A donor in a flat parabolic wire

The confinement has ω_x = 1. In effective atomic units and without spin, H = ½p² + ½x² − 1/r. Enclose E, the lowest level with odd parity under x → −x and even parity under y → −y, in the 2D continuum.

Bounds, including intermediate ones, are rounded outwards (lower ones down, upper ones up). Gaps and percentages come from the printed numbers.

Expanded, H = H₀ − 1/r with H₀ = ½p² + ½x². Its normal modes have Ω = 1 along x, with one quantum of 1 for the odd parity, and motion along y is free. So its spectrum in the sector starts at E₀ = 1.5.

Dropping the harmonic terms leaves the Coulomb level n = 3/2, so E ≥ −2/9. Giving 0.23p² to the attraction puts its level n = 3/2 at −(2/9)/0.46. Then H₀ − 0.23p² starts at 1.5·√0.54 ≥ 1.1022. Together, E ≥ 0.6191. From above, the trial function r e^(−λr) with n, abs(m) = 3/2, 1 has ⟨H⟩ = 0.5λ² − (2/3)λ + 1.875/λ², and λ = 1.6 gives E ≤ 0.9458.

To prove E ≥ ε, show that H − ε has no negative eigenvalue. For a share t of the kinetic energy, write H − ε = [t(p² + λ²)/2 − 1/r] + W. The bracket is diagonal in the Sturmians, which are Coulomb functions with the common exponent λ and ⟨1/r⟩ = 1. Its entries are tλn − 1, with n = radial nodes + |m| + ½, so only the first few are negative. If W ≥ 0, then W ≥ WP(PWP)⁻¹PW for any projector P (Aronszajn), and with P on a few Sturmians that leaves a finite matrix. For one function φ, with w = ⟨s, Wφ⟩ on each Sturmian s, the determinant changes sign, so that one negative eigenvalue is lifted, if ⟨φ, Wφ⟩ + Σw²/(tλn − 1) < 0. Sturmians left out of a table have w = 0.

Take t = 0.32, λ = 1.8 and ε = 0.706. Then H₀ − 0.16p² starts at 1.5·√0.68 ≥ 1.2369. That is at least ε + tλ²/2 = 1.2244, so W ≥ 0. For the single Sturmian φ with n, abs(m) = 3/2, 1,
  Wφ = [1.836/r − 2.326 + ½x²]φ.
The table has each operator's element between s and φ at λ = 1. By scaling, w is their sum with the weights −2.326/1.8 ≈ −1.29222 and 0.5/1.8³ ≈ 0.0857339, plus 1.836 for s = φ.
s (n, abs(m)) | overlap | x² | w | tλn − 1 | w²/(tλn − 1)
3/2, 1 | 3/2 | 45/8 | 0.37992 | −0.136 | −1.0613
5/2, 1 | −√3/2 | −45√3/8 | 0.28381 | 0.44 | 0.18306
7/2, 1 | 0 | 45√6/16 | 0.59064 | 1.016 | 0.34336
7/2, 3 | 0 | 21√10/16 | 0.35584 | 1.016 | 0.12463
9/2, 1 | 0 | −9√10/16 | −0.15250 | 1.592 | 0.014608
9/2, 3 | 0 | −3√70/16 | −0.13449 | 1.592 | 0.011362
The last column and ⟨φ, Wφ⟩ = 0.37992 add up to −0.0044 < 0. That lifts the bracket's only negative entry, so E ≥ 0.706.

A mixture φ = Σ c·s does better, at t = 0.26, λ = 2 and ε = 0.739. Then H₀ − 0.13p² starts at 1.5·√0.74 ≥ 1.2903. That covers ε + tλ²/2 = 1.259. With ⟨X⟩ for ⟨s, Xφ⟩ at λ = 2,
  w = ⟨s, Wφ⟩ = 1.48·n·c − 2.739⟨1⟩ + 0.5⟨x²⟩.
s (n, abs(m)) | c | ⟨1⟩ | ⟨x²⟩ | w | tλn − 1 | w²/(tλn − 1)
3/2, 1 | 15 | 12.982 | 14.038 | 4.7613 | −0.22 | −103.05
5/2, 1 | −4 | −10.7881 | −26.3579 | 1.5697 | 0.3 | 8.2132
7/2, 1 | −1 | 1.0784 | 18.854 | 1.2933 | 0.82 | 2.0398
7/2, 3 | −1 | −1.7500 | 7.7173 | 3.4719 | 0.82 | 14.700
9/2, 1 | 0 | 0.96825 | −1.5851 | −3.4446 | 1.34 | 8.8547
9/2, 3 | 0 | 0.66144 | −0.36108 | −1.9922 | 1.34 | 2.9618
11/2, 1 | 0 | 0 | −4.1576 | −2.0788 | 1.86 | 2.3233
11/2, 3 | 0 | 0 | −3.4630 | −1.7315 | 1.86 | 1.6119
11/2, 5 | 0 | 0 | −3.0505 | −1.5253 | 1.86 | 1.2508
13/2, 1 | 0 | 0 | 1.42864 | 0.71432 | 2.38 | 0.214
13/2, 3 | 0 | 0 | 1.26157 | 0.63079 | 2.38 | 0.167
13/2, 5 | 0 | 0 | 0.91975 | 0.45988 | 2.38 | 0.0889
Here Σ cw = 60.38 and the last column sums to −60.62. Their total is negative, so E ≥ 0.739.

Now P takes all Sturmians with n ≤ N. The upper bound is Rayleigh–Ritz's in the same shells, with its own λ, and both are checked in interval arithmetic.
N | functions | λ | t | lower | upper | gap/binding | seconds, given λ
3/2 | 1 | 1.8 | 0.32 | 0.706 | 0.95 | 0.33 | 0.009
5/2 | 2 | 2.5 | 0.196 | 0.728 | 0.854 | 0.17 | 0.01
7/2 | 4 | 2 | 0.266 | 0.751 | 0.791 | 0.055 | 0.01
11/2 | 9 | 2 | 0.26 | 0.7640 | 0.7732 | 0.013 | 0.009
15/2 | 16 | 2.5 | 0.186 | 0.76955 | 0.77102 | 0.0020 | 0.01
21/2 | 30 | 3 | 0.138 | 0.770387 | 0.770525 | 1.9e-4 | 0.02
29/2 | 56 | 2.5 | 0.186 | 0.7704647 | 0.7704710 | 8.6e-6 | 0.02
41/2 | 110 | 3 | 0.138 | 0.77046860 | 0.77046872 | 1.6e-7 | 0.04
The binding energy obeys 0.72953128 ≤ E₀ − E ≤ 0.72953140, and relative gaps use its lower end. The earlier lower bounds fall short of the best upper one by 136% (free atom), 21% (shared kinetic energy), 8.8% (one-function projection) and 4.3% (mixture).

Keeping only the lowest angular momenta, at N = 21/2 and the same λ, with t searched afresh:
max abs(m) | its weight in ψ at N = 41/2 (uncertified) | lower | upper
1 | 0.9434 | 0.738 | 0.833
3 | 0.0514 | 0.7655 | 0.7791
5 | 0.0046 | 0.7694 | 0.7720
7 | 5.3e-4 | 0.77023 | 0.77074

The best Ritz function's moments (uncertified), with the first trial's in brackets, are ⟨1/r⟩ ≈ 0.918 (1.07), ⟨x²⟩ ≈ 1.23 (1.46) and ⟨y²⟩ ≈ 0.980 (0.488).

Other levels, bounded the same way:
sector | level | lower | upper | level − E ≥ | ≤
even in x, even in y | 1 | −1.91609 | −1.91606 | −2.68656 | −2.68652
even in x, odd in y | 1 | 0.14656 | 0.14659 | −0.62391 | −0.62387
odd in x, odd in y | 1 | 1.23367 | 1.23368 | 0.46320 | 0.46322

Varying a factor on the confining frequencies:
factor | E₀ | binding at least | at most
0.3 | 0.45 | 0.47355 | 0.47357
0.7 | 1.05 | 0.63965 | 0.63969
1 | 1.5 | 0.72953 | 0.72954
1.4 | 2.1 | 0.82692 | 0.82693